The equation of state of the Hubbard model with exchange on the stub chain

Spin-½ electrons move on an infinite one-dimensional lattice with sites A, B and C in each cell. Each cell's bonds, with the far end's cell offset in brackets, are of two types:
  α (backbone): A–B, B–A(1)
  β (stubs): A–C
Coordination numbers are 3 for A, 2 for B, and 1 for C.

  H = Σ_bonds [−t T_ij + J S_i·S_j] + Σ_sites U d_i,

with T_ij = Σ_σ (c†_iσ c_jσ + h.c.), n_i = n_i↑ + n_i↓, d_i = n_i↑ n_i↓ and S_i the spin at i. Here t = 1, J = 0.5 and U = 10. Let e(n) be the ground-state energy per site at n electrons per site. What do bounds on it prove about the chemical potential, the charge gap at n = 2/3 and phase separation?

Bounds are rounded outwards (lower ones down, upper ones up), the lines' intercepts down and trial values Φ up. Percentages come from the printed numbers.

Lower bounds come from Anderson's argument. In a symmetry-averaged state equivalent terms have equal means, so one cell of H − μ Σ n_i has the same mean as any cluster operator h with the same total coefficient for each type of term. That mean is at least the lowest level of h over all particle numbers. The coefficients are optimized on the sites B0 A1 B1 C1, and then on A0 B0 C0 A1 B1 C1 A2 C2, there with T_ij and S_i·S_j allowed on further pairs, in 8 s a point. Sites are named by position, so B1 is site B of cell 1. Upper bounds are from matrix-product states of bond dimension up to 56. The gap between the two is given relative to the energy that the upper bound gains over uncorrelated sites, filled at random so as to minimize just the on-site terms.

At n = 2/3, with sites numbered from 1 as listed, the coefficients on four sites, at μ = 0.42, round to
  h = −2(T_12 + T_23)/2 − T_24 + (S_1·S_2 + S_2·S_3)/2 + 0.5 S_2·S_4 + 10 d_2 + 10(d_1 + d_3)/2 + 10 d_4 − 0.42 n_2 − 0.42(n_1 + n_3)/2 − 0.42 n_4.
With 0, 1, 2, … electrons the lowest levels are about 0.00, −2.09, −3.266, −3.264, −2.80, 1.86, 7.20, 16.72, 27.48. The proved minimum gives e ≥ [−3.2659 + 0.42 × 2]/3 ≥ −0.8087. A separate certificate, not shown, has less rounded coefficients, and its own minimum over all particle numbers gives −0.8082.

The table's other lower bounds, including all those on 8 sites, come from separate certificates that are not shown. Unless stated otherwise, what follows uses the better lower bound in each row. Each certificate holds at every density, as a line of slope μ below e(n).
n | lower bound, 4 sites | lower bound, 8 sites | upper bound | uncorrelated sites | gap | the better bound's line
1/6 | −0.3727 | −0.3608 | −0.3501 | 0 | 3.1% | −0.0432 − 1.906n
1/3 | −0.6643 | −0.6247 | −0.6049 | 0 | 3.3% | −0.2374 − 1.162n
1/2 | −0.8684 | −0.7539 | −0.7272 | 0 | 3.7% | −0.4829 − 0.542n
2/3 | −0.8082 | −0.7688 | −0.7522 | 0 | 2.2% | −0.9982 + 0.344n
5/6 | −0.6975 | −0.6562 | −0.6295 | 0 | 4.2% | −1.3546 + 0.838n
1 | −0.4990 | −0.4402 | −0.4353 | 0 | 1.1% | −5.4372 + 4.997n
7/6 | 0.9692 | 1.0105 | 1.0371 | 1.6667 | 4.2% | −9.6785 + 9.162n
Exactly, e(0) = 0 and e(2) = 10.

Since e is convex, its slopes on either side of n lie between those of any chords to a lower and a higher density. The best chords give:
  n = 1/6: μ ≥ (−0.3608 − 0)/(1/6) ≥ −2.17 and μ ≤ (−0.6049 + 0.3608)/(1/6) ≤ −1.46
  n = 1/3: μ ≥ (−0.6247 + 0.3501)/(1/6) ≥ −1.65 and μ ≤ (−0.7272 + 0.6247)/(1/6) ≤ −0.61
  n = 1/2: μ ≥ (−0.7539 + 0.6049)/(1/6) ≥ −0.90 and μ ≤ (−0.7522 + 0.7539)/(1/6) ≤ 0.02
  n = 2/3: μ ≥ (−0.7688 + 0.7272)/(1/6) ≥ −0.25 and μ ≤ (−0.6295 + 0.7688)/(1/6) ≤ 0.84
  n = 5/6: μ ≥ (−0.6562 + 0.7522)/(1/6) ≥ 0.57 and μ ≤ (−0.4353 + 0.6562)/(1/6) ≤ 1.33
  n = 1: μ ≥ (−0.4402 + 0.6295)/(1/6) ≥ 1.13 and μ ≤ (1.0371 + 0.4402)/(1/6) ≤ 8.87
  n = 7/6: μ ≥ (1.0105 + 0.4353)/(1/6) ≥ 8.67 and μ ≤ (10 − 1.0105)/(5/6) ≤ 10.79
The charge gap at n = 2/3, the jump of the slope, is at most 0.84 + 0.25 = 1.09. Chords cannot show that it is positive.

If two densities coexist, e is linear between them. That rules out these pairs, and any that enclose them:
  0 and 1/3: mixed with weights 1/2 and 1/2, they have energy at least −0.3124, but e(1/6) ≤ −0.3501;
  1/6 and 1/2: mixed with weights 1/2 and 1/2, they have energy at least −0.5574, but e(1/3) ≤ −0.6049;
  1/3 and 2/3: mixed with weights 1/2 and 1/2, they have energy at least −0.6968, but e(1/2) ≤ −0.7272;
  1/2 and 5/6: mixed with weights 1/2 and 1/2, they have energy at least −0.7051, but e(2/3) ≤ −0.7522;
  2/3 and 1: mixed with weights 1/2 and 1/2, they have energy at least −0.6045, but e(5/6) ≤ −0.6295;
  5/6 and 7/6: mixed with weights 1/2 and 1/2, they have energy at least 0.1771, but e(1) ≤ −0.4353;
  1 and 2: mixed with weights 5/6 and 1/6, they have energy at least 1.2998, but e(7/6) ≤ 1.0371.

At a given μ the density minimizes e − μn. A line a + sn and a trial value Φ of e − μn then require a + (s − μ)n ≤ Φ.
  At μ = 0.5 the state with n = 2/3 reaches −1.0855, so n ≥ (−1.0855 + 0.4829)/(−0.542 − 0.5) ≥ 0.57 and n ≤ (−1.0855 + 1.3546)/(0.838 − 0.5) ≤ 0.80.
  At μ = 2.5 the state with n = 1 reaches −2.9353, so n ≥ (−2.9353 + 1.3546)/(0.838 − 2.5) ≥ 0.95 and n ≤ (−2.9353 + 5.4372)/(4.997 − 2.5) ≤ 1.01.
  At μ = 4.5 the state with n = 1 reaches −4.9353, so n ≥ (−4.9353 + 1.3546)/(0.838 − 4.5) ≥ 0.97 and n ≤ (−4.9353 + 5.4372)/(4.997 − 4.5) ≤ 1.01.
  At μ = 7 the state with n = 1 reaches −7.4353, so n ≥ (−7.4353 + 5.4372)/(4.997 − 7) ≥ 0.99 and n ≤ (−7.4353 + 9.6785)/(9.162 − 7) ≤ 1.04.